Order of two Bloch levels at X in a simple cubic lattice with space group P4̄3m

A particle in the infinite continuum has H = −∇² + V, with

V = −0.2 C₁ − 0.3 C₂
C₁ = cos x + cos y + cos z
C₂ = sin x sin y sin z

Lengths are in units of a/2π and energies of (2πħ/a)²/2m, for a cube of side a. Reciprocal vectors G = (h, j, l) have integer entries, and |G|² = h² + j² + l².

At Bloch vector k = (1/2, 0, 0), sector A is even under (x, y, z) → (x, −z, −y) and (−x, −y, z). Sector B is even under (x, −z, −y), and odd under (−x, −y, z). Bound their lowest levels, E_A and E_B, and Δ = E_B − E_A.

Bounds are rounded outwards (lower ones down, upper ones up). Percentages and bounds on Δ come from the printed numbers.

Term by term V ≥ −(0.2×3 + 0.3×1) = −0.9, and subdividing the cell proves V ≥ v = −0.601.

Sector A has symmetrized waves of kinetic energy 0.25, 1.25, 2.25, …, of which ten are needed.

function | kinetic energy t | mean square
f₁ = cos(x/2) | 0.25 | 1/2
f₂ = cos(x/2) cos y + cos(x/2) cos z | 1.25 | 1/2
f₃ = cos(3x/2) | 2.25 | 1/2
f₄ = cos(x/2) cos y cos z | 2.25 | 1/8
f₅ = sin(x/2) sin y sin z | 2.25 | 1/8
f₆ = cos(3x/2) cos y + cos(3x/2) cos z | 3.25 | 1/2
f₇ = sin(3x/2) sin y sin z | 4.25 | 1/8
f₈ = cos(x/2) cos 2y + cos(x/2) cos 2z | 4.25 | 1/2
f₉ = sin(x/2) sin 2y sin z + sin(x/2) sin y sin 2z | 5.25 | 1/4
f₁₀ = sin(3x/2) sin 2y sin z + sin(3x/2) sin y sin 2z | 7.25 | 1/4

C₁f₁ = (1/2) f₁ + f₂ + (1/2) f₃
C₂f₁ = (1/2) f₅ + (1/2) f₇
Vf₁ = −0.1 f₁ − 0.2 f₂ − 0.1 f₃ − 0.15 f₅ − 0.15 f₇
C₁f₂ = f₁ + (1/2) f₂ + 2 f₄ + (1/2) f₆ + (1/2) f₈
C₂f₂ = (1/4) f₉ + (1/4) f₁₀
Vf₂ = −0.2 f₁ − 0.1 f₂ − 0.4 f₄ − 0.1 f₆ − 0.1 f₈ − 0.075 f₉ − 0.075 f₁₀

So f₁ has energy θ = 0.25 − 0.1 = 0.15, and squared couplings (after normalization) w₂ = 0.2² = 0.04, w₃ = 0.1² = 0.01, w₅ = 0.15²/4 = 0.005625 and w₇ = 0.15²/4 = 0.005625. Orthogonal to f₁ and f₂, H ≥ t + v ≥ 2.25 − 0.601 = 1.649. So E = 0.099 is a lower bound if the Schur complement of H − E on f₁ and f₂ is nonnegative. Each other function lowers that by at most the product of its couplings over t + v − E, which leaves 1/2 × [[a, b], [b, c]], with
a = 0.051 − 0.015625/1.55 − 0.005625/3.55 ≥ 0.03933
c = 1.051 − 0.04/1.55 − 0.01/2.55 − 0.01/3.55 − 0.0028125/4.55 − 0.0028125/6.55 ≥ 1.0174
b = −0.2
As a > 0 and ac ≥ b², E_A ≥ 0.099. From above, f₁ + u f₂ has energy (0.15 − 0.4 u + 1.15 u²)/(1 + u²), and u = 0.19 gives E_A ≤ 0.1115.

Sector B starts at t = 0.25, 1.25, 2.25, …, of which ten are needed.

function | t | mean square
g₁ = sin(x/2) | 0.25 | 1/2
g₂ = sin(x/2) cos y + sin(x/2) cos z | 1.25 | 1/2
g₃ = sin(3x/2) | 2.25 | 1/2
g₄ = cos(x/2) sin y sin z | 2.25 | 1/8
g₅ = sin(x/2) cos y cos z | 2.25 | 1/8
g₆ = sin(3x/2) cos y + sin(3x/2) cos z | 3.25 | 1/2
g₇ = cos(3x/2) sin y sin z | 4.25 | 1/8
g₈ = sin(x/2) cos 2y + sin(x/2) cos 2z | 4.25 | 1/2
g₉ = cos(x/2) sin 2y sin z + cos(x/2) sin y sin 2z | 5.25 | 1/4
g₁₀ = cos(3x/2) sin 2y sin z + cos(3x/2) sin y sin 2z | 7.25 | 1/4

C₁g₁ = −(1/2) g₁ + g₂ + (1/2) g₃
C₂g₁ = (1/2) g₄ − (1/2) g₇
Vg₁ = 0.1 g₁ − 0.2 g₂ − 0.1 g₃ − 0.15 g₄ + 0.15 g₇
C₁g₂ = g₁ − (1/2) g₂ + 2 g₅ + (1/2) g₆ + (1/2) g₈
C₂g₂ = (1/4) g₉ − (1/4) g₁₀
Vg₂ = −0.2 g₁ + 0.1 g₂ − 0.4 g₅ − 0.1 g₆ − 0.1 g₈ − 0.075 g₉ + 0.075 g₁₀

Here θ = 0.25 + 0.1 = 0.35, and w₂ = 0.2² = 0.04, w₃ = 0.1² = 0.01, w₄ = 0.15²/4 = 0.005625 and w₇ = 0.15²/4 = 0.005625. Keeping g₁ and g₂, with E = 0.297 below 2.25 − 0.601:
a = 0.053 − 0.015625/1.352 − 0.005625/3.352 ≥ 0.0397
c = 1.053 − 0.04/1.352 − 0.01/2.352 − 0.01/3.352 − 0.0028125/4.352 − 0.0028125/6.352 ≥ 1.015
b = −0.2
As a > 0 and ac ≥ b², E_B ≥ 0.297. From above, g₁ + u g₂ has energy (0.35 − 0.4 u + 1.35 u²)/(1 + u²), and u = 0.19 gives E_B ≤ 0.312.

So far 0.1855 ≤ Δ ≤ 0.213, which already puts A lower. Now let P project on a sector's n functions of least kinetic energy, listed above or not. Ritz's upper bound ignores the rest. Schur's lower bound keeps the couplings to them, but lowers V to −0.601 among them. Aronszajn's lowers W = V + 0.601 ≥ 0 to WP(PWP)⁻¹PW, and also bounds the second level, which Temple's inequality needs.

sector | n | Ritz (upper) | Schur | Aronszajn | Temple | (upper − best lower)/splitting | time
A | 1 | 0.150 | 0.069 | 0.079 | 0.053 | 36% | 5 ms
A | 5 | 0.1041 | 0.1019 | 0.1020 | 0.0970 | 1.1% | 5 ms
A | 11 | 0.102319 | 0.102283 | 0.102283 | 0.102095 | 0.018% | 6 ms
A | 26 | 0.10228624 | 0.10228612 | 0.10228612 | 0.10228494 | 6.0×10⁻⁵% | 6 ms
B | 1 | 0.350 | 0.239 | 0.252 | 0.209 | 49% | 4 ms
B | 5 | 0.3026 | 0.3006 | 0.3006 | 0.2964 | 1.0% | 5 ms
B | 11 | 0.300952 | 0.300918 | 0.300918 | 0.300744 | 0.017% | 5 ms
B | 26 | 0.30092088 | 0.30092075 | 0.30092075 | 0.30091955 | 6.5×10⁻⁵% | 7 ms

Hence 0.19863451 ≤ Δ ≤ 0.19863476, and A is lower. Among all the levels at this k (uncertified), E_A is band 1 and E_B is band 2.

First-order perturbation theory gives Δ = 0.2. Second order gives 0.15 − 0.04/1 − 0.015625/2 − 0.005625/4 ≈ 0.100781 for A, which is provably too low, by about 0.76% of |Δ|. For B it gives 0.35 − 0.04/1 − 0.015625/2 − 0.005625/4 ≈ 0.300781, which is provably too low, by about 0.070% of |Δ|.

Against E_B ≈ 0.30092076 (from a more precise calculation), at n = 11 the Ritz value, 0.30095141, is 0.00003065 too high and the Schur bound, 0.30091802, is 0.00000274 too low. The omitted part of the state has mean kinetic energy 7.3 and mean potential −0.03 (uncertified), where the bound assumes −0.601. Giving every omitted function the least of their kinetic energies, 6.25, makes the Schur bound 0.30091104, which multiplies its error by 3.5. Using the floor −0.9 instead makes the Schur bound 0.30091638, which multiplies its error by 1.6.